Choosing moments to bound the energy of a sawtooth ring of 5 triangles in the Hubbard model

The 10 sites have one orbital each, and the 15 bonds are 1–2–3–4–5, 1–5, 1–6, 1–7, 2–6, 2–8, 3–8, 3–9, 4–9, 4–10, 5–7 and 5–10. The Hamiltonian is H = −Σ tᵢⱼhᵢⱼ + U Σ nᵢ↑nᵢ↓, where hᵢⱼ = Σσ (c†ᵢσ cⱼσ + h.c.) hops along a bond. The hopping tᵢⱼ is −1.5 on 1–6, 1–7, 2–6, 2–8, 3–8, 3–9, 4–9, 4–10, 5–7 and 5–10, and −1 on the other bonds, with U = 3.

E₀ is the lowest energy of this finite lattice model with 10 electrons. Which of nine families of constraints raise a lower bound on it most?

Bounds are rounded outwards (lower ones down, upper ones up), and in the table of candidates, shares between 1.5% and 2% are rounded down. Unless stated otherwise, gaps and percentages come from the printed numbers.

The one-electron levels are −2.162, −2.138 (twice), −2.039 (twice), 0.421 (twice), 2.756 (twice) and 4.162, so 10 free electrons close a shell below a gap of 2.460, at a total of −21.03. With the interaction, the best determinant found gives E₀ ≤ −13.4298, and a Lanczos vector of spin 0 over 63,504 determinants gives E₀ ≤ −14.2934. Their difference, 0.8636, serves as the correlation energy.

A ground state makes the matrix ⟨A†B⟩ positive semidefinite for A, B in any list of operators, and has ⟨A†(Σnᵢ − 10)⟩ = 0, so the least ⟨H⟩ under these conditions is a lower bound. The first list has 1, cᵢσ, nᵢ, nᵢ↑nᵢ↓, cᵢ↑cᵢ↓, the spins Sᵢ and their adjoints. Averaging over spin rotations and the 10 permutations of the sites that preserve H leaves 49 unknown moments, and the bound is −20.7763. No state has the optimal moments found. They make site 1 empty, single and double with probabilities p₀ = 0.000, p₁ = 1.000 and p₂ = 0.000, for which Cauchy–Schwarz limits √(⟨h₁₂⟩² + ⟨h₁₅⟩² + ⟨h₁₆⟩² + ⟨h₁₇⟩²) to √(8p₁)(√p₀ + √p₂) = 0.00, yet they have √(0.522² + 0.522² + 1.211² + 1.211²) = 1.86.

At site 1 the equations of motion are
  [c₁↑, H] = c₂↑ + c₅↑ + 1.5c₆↑ + 1.5c₇↑ + 3n₁↓c₁↑,
  [n₁↓c₁↑, H] = 3n₁↓c₁↑ + (n₁↓c₂↑ − S⁻₁c₂↓ + c†₂↓c₁↑c₁↓) + (n₁↓c₅↑ − S⁻₁c₅↓ + c†₅↓c₁↑c₁↓) + 1.5(n₁↓c₆↑ − S⁻₁c₆↓ + c†₆↓c₁↑c₁↓) + 1.5(n₁↓c₇↑ − S⁻₁c₇↓ + c†₇↓c₁↑c₁↓).
They suggest some of these nine candidates, each taken together with adjoints, spin-rotated images and i ↔ j:
- Hubbard operators: nᵢ↓cᵢ↑ on the 10 sites
- bond hops: c†ᵢσ cⱼσ′ on the 15 bonds
- spin-dressed electrons: Sᶻᵢcⱼ↑ + S⁻ᵢcⱼ↓ on the 15 bonds
- charge-dressed electrons: nᵢcⱼ↑ on the 15 bonds
- electron triples: cᵢ↑cᵢ↓cⱼ↑ on the 15 bonds
- assisted hops: Σσ (nᵢ,−σ − ½)c†ᵢσ cⱼσ on the 15 bonds
- distant pair dressings: c†ₖ↓cᵢ↑cᵢ↓ on the 20 pairs i, k two bonds apart
- distant pairs: cᵢσ cₖσ′ on the 20 pairs i, k two bonds apart
- three-site density matrices: ρ ⪰ 0 on the 25 connected triples

Each round tries every candidate left. The table gives the share of the remaining gap that it closes, and the best is kept. A row ends when its family is kept. We stop after six rounds. Figures for sets whose bounds aren't printed use unrounded values.

candidate | round 1 | round 2 | round 3 | round 4 | round 5 | round 6
Hubbard operators | 88% | 34% | 18% | 10% | 34%
bond hops | 86% | 52%
spin-dressed electrons | 0% | 38% | 17% | 16%
charge-dressed electrons | 60% | 24% | 4% | 2% | 7% | 10%
electron triples | 0% | 20% | 4% | 1% | 0.3% | 0.3%
assisted hops | 52% | 14% | 39%
distant pair dressings | 7% | 1.9% | 0.1% | 0.3% | 3% | 12%
distant pairs | 11% | 4% | 1% | 1% | 0% | 0.1%
three-site density matrices | 90%

round | added | moments | largest block | seconds for the kept set | E₀ ≥ | gap/correlation energy
1 | three-site density matrices | 255 | 12 | 0.1 | −14.9574 | 77%
2 | bond hops | 312 | 27 | 0.2 | −14.6110 | 37%
3 | assisted hops | 458 | 57 | 0.4 | −14.4870 | 22%
4 | spin-dressed electrons | 503 | 57 | 0.5 | −14.4562 | 19%
5 | Hubbard operators | 521 | 57 | 0.4 | −14.4014 | 13%
6 | distant pair dressings | 726 | 57 | 0.8 | −14.3886 | 11%

The spin-dressed electrons work together with the three-site density matrices: they raise the bound by under 0.001 in round 1, but by 0.249 in round 2. Once the three-site density matrices are in, the gain from Hubbard operators falls from 5.730 to 0.225. Leaving one family out of the final set multiplies its gap by 1.39 (three-site density matrices), 1.58 (bond hops), 1.25 (assisted hops), 1.78 (spin-dressed electrons), 1.67 (Hubbard operators) and 1.13 (distant pair dressings).

Here are some uncertified moments of the optima found, beside the symmetry-averaged trial state's.

moment | round 1 | round 2 | round 6 | trial state
⟨n₁⟩ | 1.016 | 1.044 | 1.066 | 1.075
⟨n₆⟩ | 0.984 | 0.956 | 0.934 | 0.925
⟨n₁↑n₁↓⟩ | 0.171 | 0.202 | 0.226 | 0.238
⟨n₆↑n₆↓⟩ | 0.167 | 0.157 | 0.148 | 0.150
⟨h₁₂⟩ | −0.224 | −0.384 | −0.512 | −0.535
⟨h₁₆⟩ | −1.260 | −1.205 | −1.162 | −1.163
⟨S₁·S₂⟩ | 0.059 | 0.045 | −0.006 | −0.018
⟨S₁·S₆⟩ | −0.248 | −0.222 | −0.196 | −0.186

The mean occupations per one-electron orbital, each rounded on its own, are:

level | round 1 | round 2 | round 6 | trial state
−2.162 | 1.889 | 1.931 | 1.946 | 1.947
−2.138 | 2.000 | 1.980 | 1.944 | 1.949
−2.039 | 1.870 | 1.883 | 1.930 | 1.953
0.421 | 0.175 | 0.139 | 0.102 | 0.071
2.756 | 0.0004 | 0.021 | 0.036 | 0.039
4.162 | 0.020 | 0.023 | 0.028 | 0.029

With the multipliers checked in interval arithmetic, the families kept give −14.3886 ≤ E₀ ≤ −14.2934. For other values of U, here is the bracket with the first list and Hubbard operators, and the share of it that one more family closes.

U | −8 | −2 | 1 | 2 | 4 | 8 | 16
E₀ ≤ | −48.317 | −26.576 | −18.581 | −16.336 | −12.456 | −7.417 | −3.928
E₀ ≥ | −49.943 | −26.861 | −18.672 | −16.691 | −13.674 | −9.885 | −6.107
bond hops | 6% | 1% | <0.1% | 7% | 17% | 21% | 24%
spin-dressed electrons | 26% | 63% | 76% | 76% | 72% | 69% | 78%
charge-dressed electrons | 61% | 59% | 51% | 46% | 36% | 26% | 21%
electron triples | 0% | 0% | 0% | 0% | 0% | 0% | 0%
assisted hops | 9% | 0% | 0% | 0% | 1% | 9% | 24%
distant pair dressings | 6% | 11% | 7% | 5% | 2% | 1% | 0.1%
distant pairs | 0% | 0% | 0% | 0% | 0% | 0% | 0%
three-site density matrices | 47% | 42% | 34% | 37% | 44% | 51% | 63%